Anisotropic four-photon Rabi model with a Kerr term: which of two sectors lies lower

A doublet (σz = ±1, σ₊ = σ₋† = |↑⟩⟨↓|) couples to an untruncated oscillator a. In units of a's quantum,
H = a†a + 0.5σz + 0.05a†²a² + 0.01(a⁴σ₊ + a†⁴σ₋) + 0.02(a†⁴σ₊ + a⁴σ₋).
E₁ is the lowest energy among the states that H connects to |0,↓⟩ (no quanta), and E₂ the same for |1,↓⟩. Enclose E₂ − E₁.

Bounds are rounded outwards (lower ones down, upper ones up), and pivots are rounded down. Gaps come from the printed numbers.

First sector. a⁴σ₊ annihilates |0,↓⟩, and a†⁴σ₊ and a†⁴σ₋ alternately generate |0,↓⟩, |4,↑⟩, |8,↓⟩, |12,↑⟩, |16,↓⟩, …. In this chain d(n) = ⟨n|H|n⟩ and β(n) = ⟨n−1|H|n⟩², counting sites from 0.
|8j,↓⟩: d(2j) = 8j − 0.5 + 0.05(8j)(8j−1) = 3.2j² + 7.6j − 0.5, β(2j) = 0.0001(8j)(8j−1)(8j−2)(8j−3).
|8j+4,↑⟩: d(2j+1) = (8j+4) + 0.5 + 0.05(8j+4)(8j+3) = 3.2j² + 10.8j + 5.1, β(2j+1) = 0.0004(8j+4)(8j+3)(8j+2)(8j+1).
Thus d = −0.5, 5.1, 10.3, 19.1, 27.5, 39.5, 51.1, 66.3, … and β = 0, 0.0096, 0.168, 4.752, 4.368, 46.512, 25.5024, 196.56, ….

Second sector. a⁴σ₊ annihilates |1,↓⟩, and a†⁴σ₊ and a†⁴σ₋ alternately generate |1,↓⟩, |5,↑⟩, |9,↓⟩, |13,↑⟩, |17,↓⟩, ….
|8j+1,↓⟩: d(2j) = (8j+1) − 0.5 + 0.05(8j+1)(8j) = 3.2j² + 8.4j + 0.5, β(2j) = 0.0001(8j+1)(8j)(8j−1)(8j−2).
|8j+5,↑⟩: d(2j+1) = (8j+5) + 0.5 + 0.05(8j+5)(8j+4) = 3.2j² + 11.6j + 6.5, β(2j+1) = 0.0004(8j+5)(8j+4)(8j+3)(8j+2).
Thus d = 0.5, 6.5, 12.1, 21.3, 30.1, 42.5, 54.5, 70.1, … and β = 0, 0.048, 0.3024, 6.864, 5.712, 57.456, 30.36, 228.0096, ….

In the first sector, ψ = (50, −1) has Σψ² = 2501 and Σdψ² = −1250 + 5.1 = −1244.9, and the links subtract 2(50√0.0096) ≥ 9.7, so ⟨H⟩ ≤ (−1244.9 − 9.7)/2501 ≤ −0.501. For any weight q > 0, a link can lower the energy by at most qψ(n)² + (β/q)ψ(n−1)², by a completed square. So H ≥ diag R, with R(n) = d(n) − q(n) − β(n+1)/q(n+1) and q(0) = 0. In the second sector, q(2j) = 0.04(8j+1)(8j) and q(2j+1) = 0.04(8j+5)(8j+4) give
R(2j) = 3.2j² + 8.4j + 0.5 − 0.04(8j+1)(8j) − 0.01(8j+3)(8j+2) = 7.68j + 0.44,
R(2j+1) = 3.2j² + 11.6j + 6.5 − 0.04(8j+5)(8j+4) − 0.0025(8j+7)(8j+6) = 0.48j² + 8.46j + 5.595.
Beyond site 3, R(n) ≥ R(4) = 15.8 ≥ x = 0.49, so there the pivots of H − x, eliminated inwards by p(n) = d(n) − x − β(n+1)/p(n+1), are at least q(n). From q(4) = 10.88, rounding down:
p(3): 20.81 − 5.712/10.88 → 20.285
p(2): 11.61 − 6.864/20.285 → 11.271
p(1): 6.01 − 0.3024/11.271 → 5.983
p(0): 0.01 − 0.048/5.983 → 0.001
All are positive, so E₂ ≥ 0.49 > −0.501 ≥ E₁.

Conversely, for E₂, ψ = (50, −2) has Σψ² = 2504 and Σdψ² = 1250 + 26 = 1276, and the links subtract 2(100√0.048) ≥ 43.8, so ⟨H⟩ ≤ (1276 − 43.8)/2504 ≤ 0.493. For E₁, q(2j) = 0.04(8j)(8j−1) and q(2j+1) = 0.04(8j+4)(8j+3) give
R(2j) = 3.2j² + 7.6j − 0.5 − 0.04(8j)(8j−1) − 0.01(8j+2)(8j+1) = 7.68j − 0.52,
R(2j+1) = 3.2j² + 10.8j + 5.1 − 0.04(8j+4)(8j+3) − 0.0025(8j+6)(8j+5) = 0.48j² + 8.34j + 4.545.
Beyond site 3, R(n) ≥ R(4) = 14.84 ≥ x = −0.503, and from q(4) = 9.6:
p(3): 19.603 − 4.368/9.6 → 19.148
p(2): 10.803 − 4.752/19.148 → 10.554
p(1): 5.603 − 0.168/10.554 → 5.587
p(0): 0.003 − 0.0096/5.587 → 0.001
Hence 0.991 ≤ E₂ − E₁ ≤ 0.493 + 0.503 = 0.996.

With more digits, and the two gaps' sum relative to the splitting of about 0.994:
last site kept | E₁ | E₂ | both gaps/splitting | decided | time
1 | [−0.501738, −0.501713] | [0.49186, 0.49202] | 1.9e-4 | yes | 10 ms
2 | [−0.50171897, −0.50171853] | [0.4919722, 0.4919759] | 4.2e-6 | yes | 10 ms
3 | [−0.5017186438, −0.5017186410] | [0.491974843, 0.491974871] | 3.1e-8 | yes | 10 ms
So 0.993693484 ≤ E₂ − E₁ ≤ 0.993693515 from the last row, against 1 without the coupling. The last row's upper states have ⟨a†a⟩ ≈ 0.00123 and ⟨σz⟩ ≈ −0.999, against ⟨a†a⟩ ≈ 1.01 and ⟨σz⟩ ≈ −0.997 (uncertified).

With the couplings scaled by λ:
λ | E₂ − E₁
0.25 | [0.999, 1.000]
0.5 | [0.998, 0.999]
0.75 | [0.996, 0.997]
1 | [0.993, 0.994]
1.25 | [0.990, 0.991]
1.5 | [0.985, 0.986]